Solvable potentials from below for a well between two plateaus

(a) A particle on the line has H = −d²/dx² + V with V = 4 tanh³x + 36 tanh²x + 9 tanh x (ħ²/2m = 1). E₀ < E₁ < … are its levels. Bound the first levels from below, each by its own solvable potential, and enclose the spacing E₁ − E₀.
(b) As in (a), with V = 9 tanh³x + 36 tanh²x + 9 tanh x.

Bounds are rounded outwards (lower ones down, upper ones up). Percentages and bounds on E₁ − E₀ come from the rounded numbers as printed.

(a) Put t = tanh x ∈ (−1, 1), so that t′ = 1 − t² and V = 4t³ + 36t² + 9t, which tends to 23 on the left and 49 on the right.

By the min–max principle, V ≥ V₀ + C everywhere puts each level at least C above the matching level of V₀. The best V₀ can differ for each n.

Level n = 0. The Rosen–Morse potential V₀ = 3111t²/100 + 204t/25 has levels eₙ = 3111/100 − (51/10 − n)² − (10404/625)/(51/10 − n)² while 51/10 − n > √102/5, and a continuum from 459/20. Since
  V − V₀ + 1/25 = 4t³ + 489t²/100 + 21t/25 + 1/25 = 4(t + 1/10)²(t + 1) + 9t²/100 ≥ 0
min–max gives E₀ ≥ 223/50 − 1/25 = 221/50.

Level n = 1. The Rosen–Morse potential V₀ = 806t²/25 + 234t/25 has levels eₙ = 806/25 − (26/5 − n)² − (13689/625)/(26/5 − n)² while 26/5 − n > 3√13/5, and a continuum from 572/25. Since
  V − V₀ + 1/50 = 4t³ + 94t²/25 − 9t/25 + 1/50 = (t − 1/20)²(4t + 1959/476) + (529/11900)(t + 43/92)² ≥ 0
min–max gives E₁ ≥ 16364/1225 − 1/50 = 32679/2450.

Level n = 2. The Rosen–Morse potential V₀ = 525t²/16 + 315t/32 has levels eₙ = 525/16 − (21/4 − n)² − (99225/4096)/(21/4 − n)² while 21/4 − n > 3√35/8, and a continuum from 735/32. Since
  V − V₀ + 1/8 = 4t³ + 51t²/16 − 27t/32 + 1/8 = (t − 1/8)²(4t + 1303/316) + (81/1264)(t + 35/36)² ≥ 0
min–max gives E₂ ≥ 863399/43264 − 1/8 = 857991/43264.

Upper bounds. The eigenvalues of H on any two-dimensional subspace, its Ritz values, lie above E₀ and E₁ in turn. Take φ = e^(−5x/4) (sech x)^(9/2) and the orthogonal χ = (t + 5/18)φ. Matrix elements are taken as (g, Hh) = ∫(g′h′ + Vgh). Averaging over the normalized φ², (n + 9)⟨tⁿ⁺¹⟩ = n⟨tⁿ⁻¹⟩ − (5/2)⟨tⁿ⟩, so ⟨t⟩ = −5/18, ⟨t²⟩ = 61/360, ⟨t³⟩ = −47/528, ⟨t⁴⟩ = 3859/63360 and ⟨t⁵⟩ = −991/25344. Then
  (φ, Hφ) = ⟨4t³ + 225t²/4 + 81t/4 + 25/16⟩ = −47/132 + 305/32 − 45/8 + 25/16 = 5399/1056
  (φ, Hχ) = ⟨4t⁴ + 2227t³/36 + 297t²/8 + 43t/16 − 235/288⟩ = 3859/15840 − 104669/19008 + 2013/320 − 215/288 − 235/288 = −5083/9504
  (χ, Hχ) = ⟨4t⁵ + 2465t⁴/36 + 9203t³/162 + 493t²/72 − 185t/72 + 2209/5184⟩ = −991/6336 + 1902487/456192 − 432541/85536 + 30073/25920 + 925/1296 + 2209/5184 = 8602897/6842880
  ‖χ‖² = ⟨t² + 5t/9 + 25/324⟩ = 61/360 − 25/162 + 25/324 = 299/3240
The Ritz values solve (E − 5399/1056)(E − 374039/27456) = 432055/139392, so E₀ ≤ 171471/18304 − √((233665/54912)² + 432055/139392) < 4.77 and E₁ ≤ 171471/18304 + √((233665/54912)² + 432055/139392) < 13.98.

So 4.42 ≤ E₀ ≤ 4.77 and 13.33 ≤ E₁ ≤ 13.98, which gives 8.56 ≤ E₁ − E₀ ≤ 9.56. Numerically (not certified) the levels are 4.701, 13.963 and 20.500, so the lower bounds 4.42, 13.33 and 19.83 miss by 3.0%, 6.8% and 7.2% of the first spacing.

(b) Put t = tanh x ∈ (−1, 1), so that t′ = 1 − t² and V = 9t³ + 36t² + 9t, which tends to 18 on the left and 54 on the right.

Level n = 0. The Rosen–Morse potential V₀ = 99t²/4 + 27t/4 has levels eₙ = 99/4 − (9/2 − n)² − (729/64)/(9/2 − n)² while 9/2 − n > 3√6/4, and a continuum from 18. Since
  V − V₀ + 1/5 = 9t³ + 45t²/4 + 9t/4 + 1/5 = (t + 1/10)²(9t + 46/5) + (1/4)(t + 16/25)² + 7/1250 ≥ 0
min–max gives E₀ ≥ 63/16 − 1/5 = 299/80.

Level n = 1. The Rosen–Morse potential V₀ = 30t² + 35t/3 has levels eₙ = 30 − (5 − n)² − (1225/36)/(5 − n)² while 5 − n > √210/6, and a continuum from 55/3. Since
  V − V₀ + 1/3 = 9t³ + 6t² − 8t/3 + 1/3 = (t + 1)[9(t − 1/6)² + 1/12] ≥ 0
min–max gives E₁ ≥ 6839/576 − 1/3 = 6647/576.

Level n = 2. The Rosen–Morse potential V₀ = 696t²/25 + 48t/5 has levels eₙ = 696/25 − (24/5 − n)² − (576/25)/(24/5 − n)² while 24/5 − n > 2√30/5, and a continuum from 456/25. Since
  V − V₀ + 1/4 = 9t³ + 204t²/25 − 3t/5 + 1/4 = (t + 1)[9(t − 7/150)² + 551/2500] + 1/100 ≥ 0
min–max gives E₂ ≥ 836/49 − 1/4 = 3295/196.

Upper bounds. Take φ = e^(−3x/2) sech⁴x and the orthogonal χ = (t + 3/8)φ. Averaging over the normalized φ², (n + 8)⟨tⁿ⁺¹⟩ = n⟨tⁿ⁻¹⟩ − 3⟨tⁿ⟩, so ⟨t⟩ = −3/8, ⟨t²⟩ = 17/72, ⟨t³⟩ = −7/48, ⟨t⁴⟩ = 5/48 and ⟨t⁵⟩ = −43/576. Then
  (φ, Hφ) = ⟨9t³ + 52t² + 21t + 9/4⟩ = −21/16 + 221/18 − 63/8 + 9/4 = 769/144
  (φ, Hχ) = ⟨9t⁴ + 475t³/8 + 42t² + 49t/8 − 21/32⟩ = 15/16 − 3325/384 + 119/12 − 147/64 − 21/32 = −97/128
  (χ, Hχ) = ⟨9t⁵ + 271t⁴/4 + 4305t³/64 + 263t²/16 − 87t/64 + 49/256⟩ = −43/64 + 1355/192 − 10045/1024 + 4471/1152 + 261/512 + 49/256 = 10673/9216
  ‖χ‖² = ⟨t² + 3t/4 + 9/64⟩ = 17/72 − 9/32 + 9/64 = 55/576
The Ritz values solve (E − 769/144)(E − 10673/880) = 84681/14080, so E₀ ≤ 8647/990 − √((26881/7920)² + 84681/14080) < 4.55 and E₁ ≤ 8647/990 + √((26881/7920)² + 84681/14080) < 12.93.

So 3.73 ≤ E₀ ≤ 4.55 and 11.53 ≤ E₁ ≤ 12.93, which gives 6.98 ≤ E₁ − E₀ ≤ 9.20. Numerically (not certified) the levels are 4.464, 12.897 and 17.627, so the lower bounds 3.73, 11.53 and 16.81 miss by 8.7%, 16% and 9.7% of the first spacing.